Ground state of 18 particles with the Yukawa repulsion exp(−r)/r on a prolate spheroid

18 identical classical particles lie on the spheroid ρ² + (z/3)² = 1 (ρ is the distance from the z axis). Each of the 153 pairs adds v = exp(−r)/r, with r the straight-line distance. Enclose the lowest energy E₀ over all configurations.

Bounds are rounded outwards (lower ones down, upper ones up). Gaps come from the printed bounds.

The tangent in r² at r = 4.37 gives v ≥ 0.010668 − 0.00040704r² (rounded outwards). All points lie in a ball of squared radius 9, so Σ_pairs r² ≤ 2916, and E₀ ≥ 0.4. A regular 18-gon at ρ = 1 has the distances 0.347, 0.684, 1, 1.286, 1.532, 1.732, 1.879, 1.97, 2. Unrounded, they give v = 2.035, 0.7376, 0.3679, 0.2151, 0.1410, 0.1021, 0.08124, 0.07083, 0.06767, so E₀ ≤ 68.2.

The best of 600 numerical descents (point group C2), with its particles grouped by place on the meridian, and with distances and energies from the unrounded positions:
particles | ρ | z | azimuths φ (°) | nearest r | Σv within
1 | 0.062 | 2.994 | 170 | 1.015 | 0
3 | 0.65 to 0.76 | 1.94 to 2.27 | 0 107 226 | 1.02 to 1.19 | 0.6864
1 | 0.909 | 1.251 | 308 | 1.252 | 0
2 | 0.95 | 0.9 to 0.97 | 37 165 | 1.28 to 1.29 | 0.1063
1 | 0.988 | 0.465 | 246 | 1.26 | 0
2 | 0.999 | −0.11 to 0.11 | 100 334 | 1.285 | 0.0925
1 | 0.988 | −0.465 | 188 | 1.26 | 0
2 | 0.95 | −0.97 to −0.9 | 36 268 | 1.28 to 1.29 | 0.1063
1 | 0.909 | −1.251 | 125 | 1.252 | 0
3 | 0.65 to 0.76 | −2.27 to −1.94 | 73 207 326 | 1.02 to 1.19 | 0.6864
1 | 0.062 | −2.994 | 263 | 1.015 | 0
Pairs between rows add 10.8227. The total, verified and rounded up, gives E₀ ≤ 12.501.

Let K(x, x′) = Σ_m K_m(s, s′) cos m(φ − φ′), s being the place on the meridian. If each K_m is a positive semidefinite form in a few functions of s, then Σ_ij K, with i = j included, is a sum of squares. Subtracting it and sharing the one-body terms among the pairs gives E₀ ≥ 153 min [v − 2K(x, x′) + W(x) + W(x′)] with W = −K(x, x)/17. With functions adapted to the trial configuration above, a semidefinite program picks K at sampled positions, and the minimum is then bounded rigorously on small cells that cover all positions. Its dual, the relaxed optimum, is a pair distribution that no configuration need have. The table gives its (uncertified) particle count and mean z in zones cut midway between the rows above, omitting zones with under 0.01 and merging neighbours whose means nearly coincide. Gaps are relative to 18a|v′(a)| = 9.28, with a = 1.25 the median nearest distance.
functions for m = 0, 1, … | relaxed optimum | lower bound | gap | seconds
6 3 | 2.15 at 2.98, 2.39 at 1.84, 0.02 at 1.42, 4.45 at 0.67, 0.01 at −0.02, 4.44 at −0.68, 0.02 at −1.4, 2.38 at −1.86, 2.14 at −2.99 | 9.33 | 34% | 6.1
8 5 2 | 1.61 at 2.98, 3.19 at 1.76, 1.2 at 1.41, 0.25 at 0.73, 1.04 at 0.42, 3.45 at ≈0, 1.16 at −0.46, 0.06 at −0.8, 1.3 at −1.42, 3.12 at −1.76, 1.62 at −2.98 | 11.31 | 13% | 5.0
10 8 6 3 | 1.3 at 2.99, 3.32 at 1.94, 0.04 at 1.29, 2.26 at 0.89, 1.76 at 0.44, 0.75 at −0.04, 1.58 at −0.43, 2.33 at −0.89, 0.04 at −1.29, 3.32 at −1.94, 1.3 at −2.99 | 12.292 | 2.3% | 5.8
13 11 10 8 5 2 | 1 at 3, 2.93 at 2.1, 1.58 at 1.21, 1.1 at 0.96, 1.49 at 0.49, 1.7 at 0.02, 1.67 at −0.49, 2.6 at −1.12, 2.93 at −2.1, 1 at −3 | 12.430 | 0.77% | 10
13 12 12 12 11 8 6 3 | 1.01 at 2.99, 2.98 at 2.1, 2.8 at 1.07, 1.25 at 0.48, 1.91 at ≈0, 1.25 at −0.47, 2.82 at −1.07, 2.98 at −2.1, 1 at −3 | 12.437 | 0.69% | 20

Of the best kernel's gap of 0.064 (with shares from unrounded values), 20% is the trial's Σ_ij K, led by m = 1 (11%) and m = 2 (5%). Passing from sampled positions to whole cells loses 33%, and the rest is pairs above the minimum.

The number n of particles with |z| < 3 cos(5π/32) ≈ 2.646 is 16 in the trial and 15.99 in the best kernel's relaxed optimum. Once n is fixed, pairs with two, one or no particles there can have separate minima. For n = 16 a new kernel gives 120 × 0.081323 + 32 × 0.081341 + 1 × 0.076866 ≥ 12.438. One more kernel is made for n = 0 to 15 together and one for n = 17 to 18 together (84 s in all), and each n takes the best bound from any kernel, the earlier ones included:
n | E, at least
0 to 13 | 12.622
14 | 12.542
15 | 12.474
16 | 12.438
17 | 12.494
18 | 12.594
Bounds above 12.501 rule out all but n = 15 to 17 for a ground state. In all, 12.438 ≤ E₀ ≤ 12.501, a gap of 0.68% against the tangent's 130%.